An electron in an orthorhombic nanocrystal with 10 facets

In nm, the crystal is cut out by z ≤ 6, x + y ≤ 9 and x + z ≤ 8, with their images under all sign changes. Bound the lowest eigenvalue λ of the continuum −∇² with hard walls, and the confinement energy 38.1λ/m meV for an effective mass of m = 0.13 electron masses.

Bounds are rounded outwards (lower ones down, upper ones up). Gaps, percentages and energies in meV come from the printed bounds.

facet | copies | corners | area | distance from (0, 0, 0) | copies×area/distance
z = 6 | 2 | (−2, −7, 6), (0, −9, 6), (2, −7, 6), (2, 7, 6), (0, 9, 6), (−2, 7, 6) | 64 | 6 | 64/3
x + y = 9 | 4 | (2, 7, −6), (0, 9, −6), (0, 9, 6), (2, 7, 6), (8, 1, 0) | 60√2 | 9√2/2 | 160/3
x + z = 8 | 4 | (8, −1, 0), (8, 1, 0), (2, 7, 6), (2, −7, 6) | 48√2 | 4√2 | 48

The volume is 256 + 720 + 512 = 1488, and a ball of that volume has a lower level (Faber–Krahn), so λ ≥ 0.1967. A trial state that is constant on scaled copies of the surface gives λ ≤ π²Σ(area/distance)/(3×volume) ≈ π²×122.67/(3×1488.0), at most 0.2713.

The section at height z or −z has the area S = 160 − 4z − 2z² for 0 ≤ z ≤ 6. By Faber–Krahn in the plane it costs at least V = (2.4048255…)²π/S, so the lowest level of −f″ + Vf is a lower bound. With each slab's least V, integrate −f″ + Vf = 0.193f downwards from f(6) = 0:

down to z | largest S | V ≥ | −f′/f
5.6 | 74.88 | 0.242 | 2.51
5.2 | 85.12 | 0.213 | 1.26
4.8 | 94.72 | 0.191 | 0.836
4.4 | 103.7 | 0.175 | 0.621
4 | 112.0 | 0.162 | 0.487
3.6 | 119.7 | 0.151 | 0.393
3.2 | 126.7 | 0.143 | 0.323
2.8 | 133.1 | 0.136 | 0.265
2.4 | 138.9 | 0.130 | 0.217
2 | 144.0 | 0.126 | 0.175
1.6 | 148.5 | 0.122 | 0.137
1.2 | 152.3 | 0.119 | 0.101
0.8 | 155.5 | 0.116 | 0.068
0.4 | 158.1 | 0.114 | 0.035
0 | 160.0 | 0.113 | 0.0029

With no node and f still growing at the middle, λ ≥ 0.193. Among states even under x → −x, y → −y and z → −z, Liu's Crouzeix–Raviart bound (9718 faces) puts the first two levels above 0.210 and 0.535. Given the second, Lehmann–Goerisch turns each Ritz upper bound into a lower one, here with polynomials on 76 tetrahedra:

degree | functions | lower | upper | gap/upper | time
2 | 104 | 0.2200 | 0.2241 | 1.8% | 20 ms
3 | 346 | 0.22160 | 0.22175 | 0.068% | 30 ms
4 | 816 | 0.221656 | 0.221684 | 0.013% | 0.1 s
6 | 2744 | 0.2216686 | 0.2216722 | 0.0016% | 0.6 s

With 0.2216686 ≤ λ ≤ 0.2216722, the energy is 64.9659 to 64.9671 meV, of which Faber–Krahn proves 89% and the slices 87%. The lowest level that is odd under x → −x lies in [0.484589, 0.484672], by the same method, so it is 77.054 to 77.081 meV higher. The lowest level that is odd under y → −y lies in [0.388064, 0.388116], by the same method, so it is 48.765 to 48.782 meV higher. The lowest level that is odd under z → −z lies in [0.46958, 0.46977], by the same method, so it is 72.656 to 72.713 meV higher.